Kambe's coupling scheme for a Heisenberg magnet on a graph of six sites and 13 bonds

Site i has spin sᵢ and spin vector Sᵢ (ħ = 1). Find the lowest eigenvalue E₀, and the fields h at which the magnetization jumps when −hΣᵢ Sᵢᶻ is added, for
  (a) H = 4S₁·S₂ + 4S₁·S₃ + S₁·S₄ + S₁·S₅ + S₁·S₆ + S₂·S₃ + S₂·S₄ + S₂·S₅ + S₂·S₆ + S₃·S₄ + S₃·S₅ + S₃·S₆ + 3S₄·S₅, with all spins 1/2
  (b) H = 4S₁·S₂ + 4S₁·S₃ + 2S₁·S₄ + 2S₁·S₅ + 2S₁·S₆ + 3S₂·S₃ + 2S₂·S₄ + 2S₂·S₅ + 2S₂·S₆ + 2S₃·S₄ + 2S₃·S₅ + 2S₃·S₆ + 4S₄·S₅, with all spins 1/2
  (c) H = −2S₁·S₂ − 2S₁·S₃ + 3S₁·S₄ + 3S₁·S₅ + 3S₁·S₆ + 4S₂·S₃ + 3S₂·S₄ + 3S₂·S₅ + 3S₂·S₆ + 3S₃·S₄ + 3S₃·S₅ + 3S₃·S₆ + 3S₄·S₅, with spin 1 on sites 1, 2 and 3; 1/2 on sites 4, 5 and 6
  (d) H = S₁·S₂ + S₁·S₃ + 3S₁·S₄ + 3S₁·S₅ + 3S₁·S₆ + 5S₂·S₃ + 3S₂·S₄ + 3S₂·S₅ + 3S₂·S₆ + 3S₃·S₄ + 3S₃·S₅ + 3S₃·S₆ + 6S₄·S₅, with spin 1 on sites 1, 2 and 3; 1/2 on sites 4, 5 and 6

(a) Let A = S₂ + S₃, B = S₁ + A, C = S₄ + S₅, D = C + S₆, S = B + D. Then
  H = S₂·S₃ + 4S₁·A + 3S₄·S₅ + B·D = −(3/2)A² + (3/2)B² + (3/2)C² − (1/2)D² + (1/2)S² − 9/2.
These squares commute, a group of spin p has the square p(p + 1), and only the triangle rule ties their spins. For each spin of each group, keep the least sum of the terms within it, with the spins of its two parts that reach it:
  For A, spin 0 gives 0; 1 gives −3
  For B, spin 1/2 from (1/2, 1) gives −3 + 9/8 = −15/8; 3/2 from (1/2, 1) gives −3 + 45/8 = 21/8
  For C, spin 0 gives 0; 1 gives 3
  For D, spin 1/2 from (0, 1/2) gives −3/8; 3/2 from (1, 1/2) gives 3 − 15/8 = 9/8
  For S, spin 0 from (1/2, 1/2) gives −15/8 − 3/8 = −9/4; 1 from (1/2, 1/2) gives −15/8 − 3/8 + 1 = −5/4; 2 from (1/2, 3/2) gives −15/8 + 9/8 + 3 = 9/4; 3 from (3/2, 3/2) gives 21/8 + 9/8 + 6 = 39/4

So E₀ = −9/4 − 9/2 = −27/4, at total spin 0. Minimizing each square separately would give −33/4, 22% too low. The slopes of the lower convex hull of the last line are the fields: the magnetization jumps to 1 at h = 1, to 2 at h = 7/2 and to 3 at h = 15/2.

(b) With the same groups,
  H = 3S₂·S₃ + 4S₁·A + 4S₄·S₅ + 2B·D = −(1/2)A² + B² + 2C² − D² + S² − 27/4.
The least partial sums are
  For A, spin 0 gives 0; 1 gives −1
  For B, spin 1/2 from (1/2, 1) gives −1 + 3/4 = −1/4; 3/2 from (1/2, 1) gives −1 + 15/4 = 11/4
  For C, spin 0 gives 0; 1 gives 4
  For D, spin 1/2 from (0, 1/2) gives −3/4; 3/2 from (1, 1/2) gives 4 − 15/4 = 1/4
  For S, spin 0 from (1/2, 1/2) gives −1/4 − 3/4 = −1; 1 from (1/2, 1/2) gives −1/4 − 3/4 + 2 = 1; 2 from (1/2, 3/2) gives −1/4 + 1/4 + 6 = 6; 3 from (3/2, 3/2) gives 11/4 + 1/4 + 12 = 15

So E₀ = −1 − 27/4 = −31/4, at total spin 0. Minimizing each square separately would give −43/4, 39% too low. The magnetization jumps to 1 at h = 2, to 2 at h = 5 and to 3 at h = 9.

(c) With the same groups,
  H = 4S₂·S₃ − 2S₁·A + 3S₄·S₅ + 3B·D = 3A² − (5/2)B² + (3/2)C² − (3/2)D² + (3/2)S² − 33/4.
The least partial sums are
  For A, spin 0 gives 0; 1 gives 6; 2 gives 18
  For B, spin 0 from (1, 1) gives 6; 1 from (1, 0) gives −5; 2 from (1, 1) gives 6 − 15 = −9; 3 from (1, 2) gives 18 − 30 = −12
  For C, spin 0 gives 0; 1 gives 3
  For D, spin 1/2 from (0, 1/2) gives −9/8; 3/2 from (1, 1/2) gives 3 − 45/8 = −21/8
  For S, spin 1/2 from (2, 3/2) gives −9 − 21/8 + 9/8 = −21/2; 3/2 from (3, 3/2) gives −12 − 21/8 + 45/8 = −9; 5/2 from (3, 3/2) gives −12 − 21/8 + 105/8 = −3/2; 7/2 from (3, 3/2) gives −12 − 21/8 + 189/8 = 9; 9/2 from (3, 3/2) gives −12 − 21/8 + 297/8 = 45/2

So E₀ = −21/2 − 33/4 = −75/4, at total spin 1/2. Minimizing each square separately would give −171/4, 128% too low. The magnetization jumps to 3/2 at h = 3/2, to 5/2 at h = 15/2, to 7/2 at h = 21/2 and to 9/2 at h = 27/2.

(d) With the same groups,
  H = 5S₂·S₃ + S₁·A + 6S₄·S₅ + 3B·D = 2A² − B² + 3C² − (3/2)D² + (3/2)S² − 31/2.
The least partial sums are
  For A, spin 0 gives 0; 1 gives 4; 2 gives 12
  For B, spin 0 from (1, 1) gives 4; 1 from (1, 0) gives −2; 2 from (1, 1) gives 4 − 6 = −2; 3 from (1, 2) gives 12 − 12 = 0
  For C, spin 0 gives 0; 1 gives 6
  For D, spin 1/2 from (0, 1/2) gives −9/8; 3/2 from (1, 1/2) gives 6 − 45/8 = 3/8
  For S, spin 1/2 from (1, 1/2) gives −2 − 9/8 + 9/8 = −2; 3/2 from (1, 1/2) gives −2 − 9/8 + 45/8 = 5/2; 5/2 from (2, 1/2) gives −2 − 9/8 + 105/8 = 10; 7/2 from (2, 3/2) gives −2 + 3/8 + 189/8 = 22; 9/2 from (3, 3/2) gives 3/8 + 297/8 = 75/2

So E₀ = −2 − 31/2 = −35/2, at total spin 1/2. Minimizing each square separately would give −32, 83% too low. The magnetization jumps to 3/2 at h = 9/2, to 5/2 at h = 15/2, to 7/2 at h = 12 and to 9/2 at h = 31/2.